Error bounds on the quadrupole moment Θ_zz of HCS⁺

HCS⁺ is linear, in the order H–C–S along z. It has C–H = 1.10 Å and C–S = 1.48 Å. Ĥ is the Coulomb Hamiltonian of 10 electrons (12 more are frozen) in 9 orbitals: 5σ² 6σ² 7σ² 2π⁴ of Hartree–Fock (RHF) in cc-pVDZ, and the 4 virtual combinations closest to the STO-3G space. Its rounded integrals define a finite-basis problem, not the continuum one. Energies are in mEh, with totals counted from E(RHF) = −435.633 Eh. The Fock levels are 5σ −1418 (53% on S), 6σ −1083 (52% on C), 7σ −897 (71% on S), 2π −757 (61% on S), 3π −140 (61% on C), 8σ 132 (39% on C) and 9σ 493 (42% on C). Percentages are uncertified weights of orbitals on atoms and, below, of vectors in excitations i → a of the RHF determinant (only the largest are listed).

ψ is the lowest of 1436 ¹A₁ states (in C₂v), and A is the quadrupole moment Θ_zz, ½Σq(3z² − r²) over all charges q, about the centre of nuclear charge (in ea₀²). Operators are projected on these states. Atomic orbitals are the valence STO-3G functions, projected on the active orbitals and Löwdin-orthogonalized. Enclose ⟨A⟩ in ψ from the means E, a and standard deviations σ, Δ of Ĥ, A in trial states φ: configuration interaction truncated by excitation rank. A sharp floor under the second level may be used. Bounds are rounded outwards. Widths are taken from the printed bounds; other table entries, intermediate steps and diagnostics use unrounded values.

As an exception, ratios quoted in the text come from the printed numbers. Bounds on sin θ are rounded up, and the worst-case cos θ down.

The one-electron matrix of A has the rounded eigenvalues −17.48, −6.3, −3.88, −2.99 (×2), −1.25, 0.21 (×2), 0.49, and the nuclei and frozen electrons add 34.56. Filling the unrounded ones from either end with 5 pairs gives A₋ = −32.8 ≤ A ≤ A₊ = 27.9. Shell by shell, RHF gives 34.565 (nuclei and frozen electrons) − 2×0.712 (5σ) − 2×8.006 (6σ) − 2×4.125 (7σ) − 4×0.354 (2π) ≈ 7.46. The determinant's Δ² = 2×4.52² (6σ → 8σ) + 2×2.31² (7σ → 9σ) + 2×1.72² (7σ → 8σ) + 4×1.21² (2π → 3π) + 2×1.67² (6σ → 9σ) + 2×1.03² (5σ → 9σ) + … ≈ 8.43², and its σ² = 455² is 32% 2π² → 3π², 13% 7σ 2π → 3π 9σ and 8.1% 5σ 2π → 3π 8σ. The second ¹A₁ level (93% 2π → 3π), rounded down, is β = 164. A verified Cholesky factorization of Ĥ − β plus a rank-one term proves that only ψ lies below it (this step needs the whole matrix, and is not timed below).

Write ψ = φ cos θ + χ sin θ, with χ ⊥ φ. Any admixture of levels above β adds to the spread of φ's energy, so (Temple, Eckart) tan θ ≤ σ/(β − E), which for CISD is 174.1/(164 + 118.3): at worst, sin θ = 0.5250 and cos θ = 0.8511. If B ⪰ 0 has mean b in φ, Cauchy–Schwarz gives ⟨B⟩ ≥ ⟨ψ|B|φ⟩²/b ≥ (b cos θ − Δ sin θ)²/b for a positive bracket (Weinhold). Here a = 6.89 and Δ = 7.895. For B = A + 32.8 the bracket is 39.69×0.8511 − 7.895×0.5250 = 29.64, so ⟨A⟩ ≥ −32.8 + 29.64²/39.69 ≈ −10.7. For B = 27.9 − A the bracket is 21.01×0.8511 − 7.895×0.5250 = 13.74, so ⟨A⟩ ≤ 27.9 − 13.74²/21.01 ≈ 19.0.

The same steps for each trial state, with the milliseconds taken to find it, give:
φ | dimension | ms | E | σ | a | Δ | sin θ ≤ | lower | upper
RHF | 1 | <0.1 | 0.0 | 455 | 7.46 | 8.43 | 0.941 | −32.0 | A₊
CISD | 78 | 0.6 | −118.3 | 174 | 6.89 | 7.89 | 0.525 | −10.7 | 19.0
CISDT | 298 | 5 | −120.3 | 157 | 6.93 | 7.88 | 0.484 | −8.7 | 17.8
CISDTQ | 751 | 50 | −129.2 | 46.0 | 6.81 | 7.83 | 0.156 | 3.4 | 9.7
CISDTQ5 | 1163 | 170 | −129.5 | 29.9 | 6.81 | 7.83 | 0.102 | 4.8 | 8.6
CISDTQ56 | 1380 | 270 | −129.7 | 6.08 | 6.80 | 7.83 | 0.0207 | 6.46 | 7.14

The RHF value, 7.463, is first excluded by CISDTQ56, and that proves that correlation in this space lowers ⟨A⟩ by 0.32 to 1.01 ea₀². ⟨A⟩ is positive, as CISDTQ is the first to prove. The width at CISDTQ56 is 103% of 0.661, the distance from RHF's 7.463 to the uncertified true 6.802.

Diagonalization (uncertified) gives E₀ = −129.74 and ⟨A⟩ = 6.802, and locates the slack. For some of the trial states, the table compares the bound on sin θ that an exact E₀ would allow with the true value, and then shows what the error χ is made of and how much it changes ⟨A⟩:
φ | E − E₀ | Eckart's √((E − E₀)/(β − E₀)) | true sin θ | χ | unsigned cosine of χ and (A − a)φ | linear term, sin 2θ ⟨χ, Aφ⟩ | ⟨A⟩ − a
CISD | 11 | 0.20 | 0.075 | 68% quadruples | 0.049 | −0.058 | −0.089
CISDT | 9.4 | 0.18 | 0.069 | 81% quadruples | 0.089 | −0.097 | −0.13
CISDTQ | 0.58 | 0.045 | 0.014 | 60% 5-fold excitations | 0.017 | −0.0037 | −0.0049
CISDTQ5 | 0.22 | 0.028 | 0.0078 | 92% 6-fold excitations | 0.031 | −0.0038 | −0.0046
CISDTQ56 | 0.0075 | 0.0051 | 0.0013 | 82% 7-fold excitations | 0.015 | −0.00030 | −0.00032

At CISDT, the bound on sin θ is 7.0 times the truth: it allows for an error only 294 above E₀, while the root-mean-square excitation is 2280. For CISDT, (A − a)φ is 90% singles and χ mainly quadruples, and taking the two as parallel overstates the linear term 11-fold.

With CISDTQ56's sin θ ≤ 0.0207, other observables are bounded too:
observable | range | RHF | a | Δ | lower | upper
valence population of H, the number of electrons in its atomic orbital | [0, 2] | 0.764 | 0.785 | 0.629 | 0.758 | 0.812
double occupancy of H, n↑n↓ in its atomic 1s orbital | [0, 1] | 0.146 | 0.114 | 0.317 | 0.100 | 0.128

Varying C–S, with new orbitals, CISDTQ56 gives:
C–S | β − E | σ | sin θ ≤ | range | a | Δ | lower | upper
1.30 Å | 380 | 3.13 | 0.00823 | [−29.7, 24.5] | 5.23 | 7.25 | 5.10 | 5.36
1.48 Å | 294 | 6.08 | 0.0207 | [−32.8, 27.9] | 6.80 | 7.83 | 6.46 | 7.14
1.70 Å | 210 | 11.0 | 0.0527 | [−37.1, 32.3] | 8.7 | 8.63 | 7.6 | 9.7
2.00 Å | 126 | 15.5 | 0.122 | [−44.2, 40.2] | 11.1 | 9.83 | 7.9 | 13.9
2.40 Å | 58 | 9.93 | 0.171 | [−56, 53] | 14 | 11.6 | 7 | 19

So ⟨A⟩ rises at each step up to 1.70 Å.